Two strictly correlated electrons in a dot of 15 squares

In the continuous plane, the density ρ is constant on unit squares, listed with their lowest corners: A (2,0) 0.1, B (2,1) 0.15, C (3,1) 0.15, D (0,2) 0.05, E (1,2) 0.15, F (2,2) 0.2, G (3,2) 0.2, H (4,2) 0.15, J (5,2) 0.1, K (6,2) 0.05, L (1,3) 0.1, M (2,3) 0.15, P (3,3) 0.2, Q (4,3) 0.15, R (1,4) 0.1. Pairs at distance d repel with w = 1/d. V is the least mean repulsion of any plan, a joint distribution of the 2 positions with density ρ.

Bounds on V are rounded outwards (lower ones down, upper ones up). Gaps come from the printed numbers.

With ∫rρ = (6.2, 5.3) and ∫r²ρ ≈ 38.53, the mean d² of a pair is at most 2(38.53 − 66.53/2) ≈ 10.5, which would need a fixed centre of mass. As w is falling and convex in d², V ≥ 0.308.

A plan on cell centres becomes a continuous one, with the same distances, when all particles slide together across their cells. This one gives V ≤ 0.369:
probability | cells | d² | repulsion, rounded
0.1 | AP | 10 | 0.316
0.1 | BP | 5 | 0.447
0.05 | BQ | 8 | 0.354
0.15 | CM | 5 | 0.447
0.05 | DG | 9 | 0.333
0.1 | EH | 9 | 0.333
0.05 | EQ | 10 | 0.316
0.1 | FJ | 9 | 0.333
0.05 | FK | 16 | 0.250
0.05 | FQ | 5 | 0.447
0.05 | GL | 5 | 0.447
0.1 | GR | 8 | 0.354
0.05 | HL | 10 | 0.316

For a lower bound, take any plan and round each coordinate up or down at random, independently and without bias, to a mesh of spacing h. That adds a variance of h²/6 on average, so if w″ ≤ κ the repulsion rises by at most κh²/6 for each pair and axis, or κh²/3 in all. Lowering 1/d to (3c² − d²)/(2c³) for d < c makes κ = 2/c³. Whatever the plan, each cell's weight goes equally to its corners, giving node occupations m. So for any potential u on the nodes, the rounded plan costs at least the mesh bound, Σmu + min(repulsion − Σu), minimized over all their configurations. For h = 1 and c = 2.9, with an optimal u rounded:
y = 0, x = 2, 3: m = 0.025, 0.025; u = 0.074, 0.091
y = 1, x = 2, 3, 4: m = 0.0625, 0.1, 0.0375; u = 0.135, 0.174, 0.137
y = 2, x = 0, 1, 2, 3, 4, 5, 6, 7: m = 0.0125, 0.05, 0.125, 0.175, 0.125, 0.0625, 0.0375, 0.0125; u = 0.039, 0.113, 0.196, 0.254, 0.213, 0.135, 0.062, 0
y = 3, x = 0, 1, 2, 3, 4, 5, 6, 7: m = 0.0125, 0.075, 0.15, 0.1875, 0.175, 0.1, 0.0375, 0.0125; u = 0.046, 0.13, 0.213, 0.275, 0.236, 0.152, 0.069, 0.007
y = 4, x = 1, 2, 3, 4, 5: m = 0.05, 0.0875, 0.0875, 0.0875, 0.0375; u = 0.097, 0.173, 0.191, 0.174, 0.114
y = 5, x = 1, 2: m = 0.025, 0.025; u = 0.055, 0.094
Rounded down, Σmu is 0.3605 and the minimum is −0.0328, with particles at (2, 0) and (3, 3).

Finer meshes, with upper bounds from sliding plans across cells of side h (the best of which stands for V in gap/V), give
h | nodes | c | mesh bound | κh²/3, rounded up | V ≥ | V ≤ | gap/V | time
1 | 28 | 2.9 | 0.327 | 0.028 | 0.299 | 0.369 | 20% | 0.02 s
1/2 | 85 | 2.7 | 0.3418 | 0.0085 | 0.3333 | 0.3544 | 6.0% | 0.03 s
1/3 | 172 | 2.7 | 0.3433 | 0.0038 | 0.3395 | 0.3513 | 3.4% | 0.06 s
1/4 | 289 | 2.7 | 0.3439 | 0.0022 | 0.3417 | 0.3503 | 2.5% | 0.2 s
1/6 | 613 | 2.6 | 0.3461 | 0.0011 | 0.3450 | 0.3495 | 1.3% | 0.8 s
1/8 | 1057 | 2.6 | 0.3463 | 0.0006 | 0.3457 | 0.3492 | 1.0% | 2 s

Averages over the finest plan (uncertified):
one electron in | its partner's position | distance
A, around (2.5, 0.5) | (3.2, 3.3) | 2.9
B, around (2.5, 1.5) | (3.8, 3.7) | 2.7
C, around (3.5, 1.5) | (2.3, 3.8) | 2.7
D, around (0.5, 2.5) | (3.5, 2.8) | 3.0
E, around (1.5, 2.5) | (4.3, 2.9) | 2.9
F, around (2.5, 2.5) | (5.3, 2.9) | 3.1
G, around (3.5, 2.5) | (1.5, 3.2) | 3.0
H, around (4.5, 2.5) | (1.7, 2.9) | 2.9
J, around (5.5, 2.5) | (2.5, 2.8) | 3.1
K, around (6.5, 2.5) | (2.9, 2.6) | 3.6
L, around (1.5, 3.5) | (4.0, 2.2) | 2.8
M, around (2.5, 3.5) | (3.9, 1.5) | 2.7
P, around (3.5, 3.5) | (2.4, 1.1) | 2.7
Q, around (4.5, 3.5) | (2.2, 2.1) | 2.8
R, around (1.5, 4.5) | (3.3, 2.1) | 3.0